Moment hierarchy for the spin-1/2 XYZ model on the columnar dimer square lattice, J = (1, 0.2, −0.5), η = 0.5, Δ = 0.4

Spins 1/2 with Pauli matrices X, Y, Z sit on the infinite columnar dimer square lattice. Its 2D cell has two sites (A1, A2), and A2(−1,0) is A2 shifted by (−1,0) cells. Each cell's four bonds form three symmetry classes:
class 1, J₁ = 1: A1–A2 (making dimers)
class 2, J₂ = 0.2: A1–A2(−1,0) (making dimers)
class 3, J₃ = −0.5: A1–A1(0,1), A2–A2(0,1) (making chains)
H = Σ J (XᵢXⱼ + η YᵢYⱼ + Δ ZᵢZⱼ) counts each bond once, with η = 0.5 and Δ = 0.4. Bound the ground-state energy per site, e.

Bounds and proved ranges are rounded outwards (lower ends down, upper ends up). Gaps and percentages come from the printed numbers.

Let x₁, x₂, x₃ be the means of ⟨XX⟩ over each class, y₁, y₂, y₃ those of ⟨YY⟩ over each class and z₁, z₂, z₃ those of ⟨ZZ⟩ over each class. Then e = 0.5 x₁ + 0.1 x₂ − 0.5 x₃ + 0.25 y₁ + 0.05 y₂ − 0.25 y₃ + 0.2 z₁ + 0.04 z₂ − 0.2 z₃. One bond splits into blocks with ZZ = −1 and 1, with levels −1.9, 1.1, −0.1, 0.9 in class 1; −0.38, 0.22, −0.02, 0.18 in class 2; −0.55, 0.95, −0.45, 0.05 in class 3. Term by term, e ≥ −(1/2) × 1.9 − (1/2) × 0.38 − 0.55 = −1.6900.

Any state bounds e from above. These repeat a unit along the given cell vectors, perhaps with commuting or disjoint gates on top, so that interval arithmetic can evaluate them on the infinite lattice.
optimized unit | repeated by | e ≤
two unentangled spins | (1,0) (0,1) | −1.1 + 10⁻⁶
two spins with 4 commuting gates exp(−iθSᶻSᶻ), one a bond, in local axes | (1,0) (0,1) | −1.1863
one 16-site cluster | (2,−2) (1,3) | −1.1894
one 16-site cluster joined by four 4-site gates | (2,−2) (1,3) | −1.1913

The matrix ⟨P†Q⟩ over any list of operators is positive semidefinite in every state. A ground state averaged over symmetries keeps its energy, so entries can be equated under translations and 4 point operations, and many vanish or coincide by spin symmetries and time reversal. Optimizing over the remaining entries, or moments, is a semidefinite program, whose dual certificate is verified in interval arithmetic. The list is centred on A1, with 1 included, and reach is the sum of an operator's sites' distances from the centre, in bonds. For example, with A1, A2, A2(−1,0), A1(0,1) as sites 0 to 3, the matrix's real part includes
P \ Q | X₀ | X₁ | X₂ | iZ₀Y₂ | iZ₀Y₃
X₀ | 1 | x₁ | x₂ | y₂ | y₃
X₁ | x₁ | 1 | ⟨X₁X₂⟩ | 0 | 0
X₂ | x₂ | ⟨X₁X₂⟩ | 1 | −z₂ | 0
iZ₀Y₂ | y₂ | 0 | −z₂ | 1 | ⟨Y₂Y₃⟩
iZ₀Y₃ | y₃ | 0 | 0 | ⟨Y₂Y₃⟩ | 1

rung | operators added (how many) | moments | e ≥ | relative gap to −1.1913 | seconds
1 | X, Y, Z to reach 1 (15); H's own bond strings to reach 1 (12) | 21 | −1.2692 | 6.5% | <0.1
2 | X, Y, Z to reach 2 (39); H's own bond strings to reach 3 (48) | 285 | −1.2692 | 6.5% | 0.2
3 | other Pauli strings on bonds to reach 1 (24) | 285 | −1.2212 | 2.5% | 0.1
4 | products of spins two steps apart to reach 2 (126) | 1005 | −1.2112 | 1.7% | 1
5 | three-spin products to reach 2 (162) | 1005 | −1.2045 | 1.1% | 1
6 | X, Y, Z to reach 3 (75); H's own bond strings to reach 5 (108); other Pauli strings on bonds to reach 3 (96); three-spin products to reach 4 (594) | 5976 | −1.1968 | 0.46% | 60
Three-spin products live on connected triples.

Starting from rung 5's −1.2045, each group of operators is either dropped or extended by one shell, and the extensions' gains were used to choose rung 6:
operators | e ≥ if dropped | next reach (how many) | moments | e ≥ if extended
X, Y, Z | −1.2045 | 3 (75) | 1581 | −1.2018
H's own bond strings | −1.2058 | 5 (108) | 1914 | −1.1995
other Pauli strings on bonds | −1.2045 | 3 (96) | 1596 | −1.2017
products of spins two steps apart | −1.2078 | not run | – | –
three-spin products | −1.2112 | 3 (486) | 1596 | −1.1978
Dropping three-spin products costs most, 0.0067 or 51% of that rung's gap. Of the extensions that were run, that of three-spin products gains most, 0.0067 or 51% of that rung's gap. Adding other Pauli strings on bonds gained 0.048 at first, but none of that is lost by dropping them now.

Rung 6 raises the −1.6900 found by hand to −1.1968, with a separate certificate that isn't printed. So −1.1968 ≤ e ≤ −1.1913, which is 0.0913 to 0.0968 below the unentangled state's −1.1. Diagonalizing 16 sites with periods (2,0) (0,4) gives an uncertified −1.1937. Minimizing and maximizing a mean under rung 5 and e ≤ −1.1913 bounds it too.
symmetry-averaged mean | rung 6, uncertified | best trial state | proved range
x₁ | −0.992 | −0.995 | ≤ −0.949
x₂ | −0.798 | −0.829 | −0.911 to −0.527
x₃ | 0.813 | 0.838 | not run
y₁ | −0.445 | −0.404 | not run
y₂ | −0.048 | −0.041 | not run
y₃ | 0.040 | 0.031 | not run
z₁ | −0.441 | −0.401 | not run
z₂ | −0.045 | −0.041 | not run
z₃ | 0.001 | −0.002 | −0.101 to 0.114
XX on A1–A2(0,1) (2 steps) | −0.815 | not run | −0.912 to −0.630
XX on A1–A2(−1,1) (2 steps) | −0.796 | not run | −0.911 to −0.531
XX on A1–A1(1,1) (3 steps) | 0.796 | not run | 0.519 to 0.915
XX on A1–A2(0,2) (3 steps) | −0.801 | not run | not run
XX on A1–A1(1,2) (4 steps) | 0.803 | not run | not run

At other values of Δ, rung 5 and a state with commuting gates, its repeating unit and angles chosen afresh for each row, give these bounds, beside some of the rung's uncertified means:
Δ | e ≥ | e ≤ | relative gap | z₁ | z₂ | z₃ | XX on A1–A2(0,1)
−0.2 | −1.1308 | −1.1271 | 0.33% | −0.14 | −0.02 | −0.12 | −0.95
0 | −1.1401 | −1.1352 | 0.43% | −0.24 | −0.03 | −0.08 | −0.93
0.2 | −1.1638 | −1.1551 | 0.75% | −0.35 | −0.04 | −0.04 | −0.88
0.6 | −1.2647 | −1.2286 | 2.9% | −0.62 | −0.08 | 0.07 | −0.67
0.8 | −1.3475 | −1.2811 | 5.2% | −0.75 | −0.15 | 0.18 | −0.53
1.2 | −1.6017 | −1.5238 | 5.1% | −0.94 | −0.49 | 0.54 | −0.22